Weighted clusters for a Kitaev–Γ-type model on a three-coordinated hexagonal net, K = (−1, −1), Γ = −0.3

Spins 1/2 with Pauli matrices σ = (X, Y, Z) sit on an infinite three-coordinated hexagonal net. Its 3D cell has six sites (A1 to A6), and A4(1,0,1) is A4 shifted by (1,0,1) cells. Each cell's nine bonds form two symmetry classes:
class 1, K₁ = −1: x-bonds A1–A2, A3–A5, A4–A6 (making dimers)
class 2, K₂ = −1: y-bonds A1–A3, A2–A4(1,0,1), A5–A6(1,0,0); z-bonds A1–A6(0,−1,1), A2–A5(0,−1,0), A3–A4 (making chains)
H = Σ K σᵞᵢσᵞⱼ + Γ Σ (σᵅᵢσᵝⱼ + σᵝᵢσᵅⱼ) counts each bond once, with Γ = −0.3. Here γ is the bond's own axis, and α and β are the other two. Bound the ground-state energy per site, e.

Bounds are rounded outwards (lower ones down, upper ones up). Gaps and percentages come from the printed numbers.

Let k₁, k₂ be the means of ⟨σᵞσᵞ⟩ over each class and g₁, g₂ those of ⟨σᵅσᵝ + σᵝσᵅ⟩ over each class. Then e = −0.5 k₁ − k₂ − 0.15 g₁ − 0.3 g₂. A symmetry that permutes the bonds' axes permutes X, Y and Z with them, by a rotation that includes time reversal if the permutation is odd. One bond is diagonal in Bell states, with levels 1, 1, −0.4, −1.6. Term by term, e ≥ −(3/2) × 1.6 = −2.4000.

Any state bounds e from above. These repeat a unit along the given cell vectors, perhaps with commuting or disjoint gates on top, so that interval arithmetic can evaluate them on the infinite lattice.
optimized unit | repeated by | e ≤
six unentangled spins | (1,0,0) (0,1,0) (0,0,1) | −0.8 + 10⁻⁶
six spins with 9 commuting gates exp(−iθSᶻSᶻ), one a bond, in local axes | (1,0,0) (0,1,0) (0,0,1) | −1.1135
one 15-site and one 9-site cluster | (2,0,0) (1,2,0) (0,0,1) | −1.0518
one 16-site and one 8-site cluster joined by four 4-site, two 3-site and one 2-site gate | (2,1,−1) (1,0,1) (0,1,1) | −1.1479

For Anderson's cluster bound, spread one cell's total couplings, −3 for k₁, −6 for k₂, −0.9 for g₁ and −1.8 for g₂, over the matching terms in a cluster, to make an operator W. Averaged over its symmetry copies, ⟨W⟩ = 6e in the ground state, so e ≥ λ/6 for its lowest eigenvalue λ. The weights can be tuned, and other terms added with weights that cancel over equivalent places, since neither changes that average. These are four of 26 clusters tried with tuned weights, each the best trade-off of bound and simplicity in its size range, except III, picked as a weaker contrast:
I, a class-1 bond with its four neighbours: A1, A2, A3, A5(0,−1,0), A4(1,0,1), A6(0,−1,1)
II, A1 with its three neighbours and four further sites: A1, A2, A3, A6(0,−1,1), A5, A4(0,−1,1), A4, A5(−1,−1,1)
III, a class-2 bond with two of its four neighbours and four further sites: A1, A3, A2, A5, A6(1,0,0), A4(1,0,1), A2(0,1,0), A5(0,−1,0)
IV, A1 with its three neighbours and six further sites: A1, A2, A3, A6(0,−1,1), A5, A4(0,−1,1), A5(0,−1,0), A4(1,0,1), A4, A5(−1,−1,1)

The table has certified lower bounds on e, with the number of free weights in brackets. The gap is from a row's best bound to the best trial state's energy, relative to that energy's magnitude, 1.1479.
cluster | sites | bonds by class | equal weights | tuned weights | added pair terms | added four-site terms | gap | seconds
I | 6 | 1+4 | −1.3442 | none free | −1.3429 (3) | none free | 17% | 0.1
II | 8 | 3+4 | −1.3504 | −1.2924 (4) | −1.2732 (66) | not run | 11% | 4
III | 8 | 2+5 | −1.3608 | −1.3417 (4) | −1.3167 (52) | not run | 15% | 2
IV | 10 | 3+6 | −1.3057 | −1.2550 (6) | not run | not run | 9.3% | 3
On IV, tuned weights close 32% of the gap from −1.3057.

Number the sites of IV from 1 to 10. Each row's terms share its weight evenly.
for | terms | equal weight | mean in a ground state of that W | tuned weight
k₁ | 1–2 | −1 | 0.409 | −1.8
k₁ | 3–5, 4–6 | −2 | 0.628 | −1.2
k₂ | 1–3, 1–4 | −2 | 0.437 | −3.6
k₂ | 2–7, 2–8 | −2 | 0.631 | −1.2
k₂ | 3–9, 4–10 | −2 | 0.607 | −1.2
g₁ | 1–2 | −0.3 | 0.857 | −0.5
g₁ | 3–5, 4–6 | −0.6 | 1.146 | −0.4
g₂ | 1–3, 1–4 | −0.6 | 0.756 | −1
g₂ | 2–7, 2–8 | −0.6 | 1.142 | −0.4
g₂ | 3–9, 4–10 | −0.6 | 1.228 | −0.4
Equal weights let k₂ be 0.437 on 1–3 but 0.631 on the equivalent 2–7. Tuning gives these two terms the weights −1.8 and −0.60, and both means become 0.539 in a mixture of the tuned W's lowest states. With these rounded weights, interval Cholesky factorization proves W ≥ −7.5305, so e ≥ −1.2551. The table's −1.2550 comes from a separate certificate, with the weights tuned to seven decimals.

The best lower bound is the table's entry for IV with tuned weights, whose certificate isn't printed. So −1.2550 ≤ e ≤ −1.1479, which is 0.3479 to 0.4550 below the unentangled state's −0.8. Diagonalizing 12 sites with periods (1,1,−1) (1,0,0) (0,1,1) gives an uncertified −1.2653, which the lower bound rules out for the infinite lattice.
uncertified mean | optimum of cluster IV | best trial state | difference × coefficient in e
k₁ | 0.5388 | 0.4862 | 0.0263
k₂ | 0.5387 | 0.4861 | 0.0526
g₁ | 0.9930 | 0.9371 | 0.0084
g₂ | 0.9932 | 0.9274 | 0.0197
The last column adds up to 0.1070, which differs from cluster IV's gap of 0.1071 owing to rounding.

Retuning cluster II, without added terms, at other values of Γ gives these bounds, beside its uncertified means:
Γ | e ≥ | k₁ | k₂ | g₁ | g₂
−0.9 | −2.2341 | 0.56 | 0.52 | 1.11 | 1.04
−0.7 | −1.9168 | 0.56 | 0.53 | 1.11 | 1.03
−0.5 | −1.6022 | 0.56 | 0.54 | 1.11 | 1.01
−0.1 | −0.9926 | 0.59 | 0.55 | 1.14 | 0.89
0.1 | −0.9926 | 0.59 | 0.55 | −1.13 | −0.89
0.5 | −1.6022 | 0.56 | 0.54 | −1.11 | −1.01
Used as a trial state at another Γ, the original ground state has energy e + (0.5 g₁ + g₂)(Γ + 0.3), which can't be below that row's bound. Since e ≤ −1.1479, Γ = −0.1 gives 0.5 g₁ + g₂ ≥ (−0.9926 + 1.1479)/0.2 ≥ 0.776 and Γ = −0.9 gives 0.5 g₁ + g₂ ≤ (−2.2341 + 1.1479)/(−0.6) ≤ 1.811.